Hydrogen in a spherical cavity with a Robin wall: local-energy bounds

In atomic units, H = −½∇² − 1/r acts in the 3D continuum region r < 0.5, with ∂ψ/∂r = −ψ at r = 0.5. Bound E, the lowest level with ℓ = 0, from both sides. Levels are counted within that sector.

Bounds are rounded outwards (lower ones down, upper ones up). Gaps come from the printed numbers.

Put r = ½x and write the radial function as f(x). On 0 < x < 1,
  Hf = [−2x f″ − 4f′ − 2f]/x.
The boundary condition is f′(1) = −½f(1). If f > 0 inside, E lies between the extremes of the local energy e = Hf/f (Barta). For e to stay finite, f needs f′(0) = −½f(0) (the cusp).

For f = a₀ + a₁x + a₂x² that means a₀ + 2a₁ = 0 and a₀ + 3a₁ + 5a₂ = 0, so f = 10 − 5x + x². Then e = (−2 − 2x)/(10 − 5x + x²), which is least at x = 1 and greatest at x = 0, so −2/3 ≤ E ≤ −0.2.

Degree 4 allows:
  f = 488 − 244x + 61x² − 10x³ + x⁴,
  f′ = −244 + 122x − 30x² + 4x³,
  f″ = 122 − 60x + 12x²,
  x·Hf = −244x + 118x² − 20x³ − 2x⁴,
  e = (−244 + 118x − 20x² − 2x³)/(488 − 244x + 61x² − 10x³ + x⁴).
Expand both polynomials in x^j(1 − x)^(4 − j):
j | numerator | denominator | ratio
0 | −244 | 488 | −0.50000
1 | −858 | 1708 | −0.50234
2 | −1130 | 2257 | −0.50066
3 | −664 | 1332 | −0.49850
4 | −148 | 296 | −0.50000
The denominators are positive, so f has no other zero and e is a weighted mean of the ratios. Rows 1 and 3, rounded outwards, prove −0.50235 ≤ E ≤ −0.49849. Subdivision sharpens that to −0.50106 ≤ E ≤ −0.49953, with e least near x = 0.28.

Degree 6 does better:
  f = 58800 − 29400x + 7350x² − 1225x³ + 153x⁴ − 15x⁵ + x⁶,
  f′ = −29400 + 14700x − 3675x² + 612x³ − 75x⁴ + 6x⁵,
  f″ = 14700 − 7350x + 1836x² − 300x³ + 30x⁴,
  x·Hf = −29400x + 14700x² − 3670x³ + 594x⁴ − 54x⁵ − 2x⁶,
  e = (−29400 + 14700x − 3670x² + 594x³ − 54x⁴ − 2x⁵)/(58800 − 29400x + 7350x² − 1225x³ + 153x⁴ − 15x⁵ + x⁶).
Expand both polynomials in x^j(1 − x)^(6 − j):
j | numerator | denominator | ratio
0 | −29400 | 58800 | −0.5000000
1 | −161700 | 323400 | −0.5000000
2 | −371170 | 742350 | −0.4999933
3 | −455086 | 910175 | −0.4999984
4 | −314292 | 628578 | −0.5000048
5 | −115908 | 231816 | −0.5000000
6 | −17832 | 35664 | −0.5000000
Rows 4 and 2, rounded outwards, prove −0.5000048 ≤ E ≤ −0.4999932. Subdivision sharpens that to −0.5000010 ≤ E ≤ −0.4999977, with e least near x = 0.78.

The next level in the sector is Δ ≈ 37.2 higher. Polynomials fitted to flatten e about a numerical solution's energy, checked exactly, give:
degree | lower | upper | gap/Δ | seconds
4 | −0.5006 | −0.4994 | 3.2e-5 | 0.008
6 | −0.50000036 | −0.49999965 | 1.9e-8 | 0.01

At E ≈ −0.5000 the eigenfunction's series begins 1 − 0.5x + 0.125x² − 0.0208x³ + 0.00260x⁴ − 2.60e-4 x⁵, and f/58800 begins 1 − 0.5x + 0.125x² − 0.0208x³ + 0.00260x⁴ − 2.55e-4 x⁵. The printed f of degree 6 has ⟨r⟩ ≈ 0.3547, against 0.3547 for the eigenfunction (both uncertified). Its bounds are 8.9e-8 Δ apart, while its mean energy agrees with E to 1e-8 Δ.

The sector's lowest level of H + gr² is concave in g, with slope ⟨r²⟩. Local-energy bounds put it above −0.36339 at g = 1, above −0.63685 at g = −1 and below −0.49999 at g = 0. The two chords give 0.13660 ≤ ⟨r²⟩ ≤ 0.13686.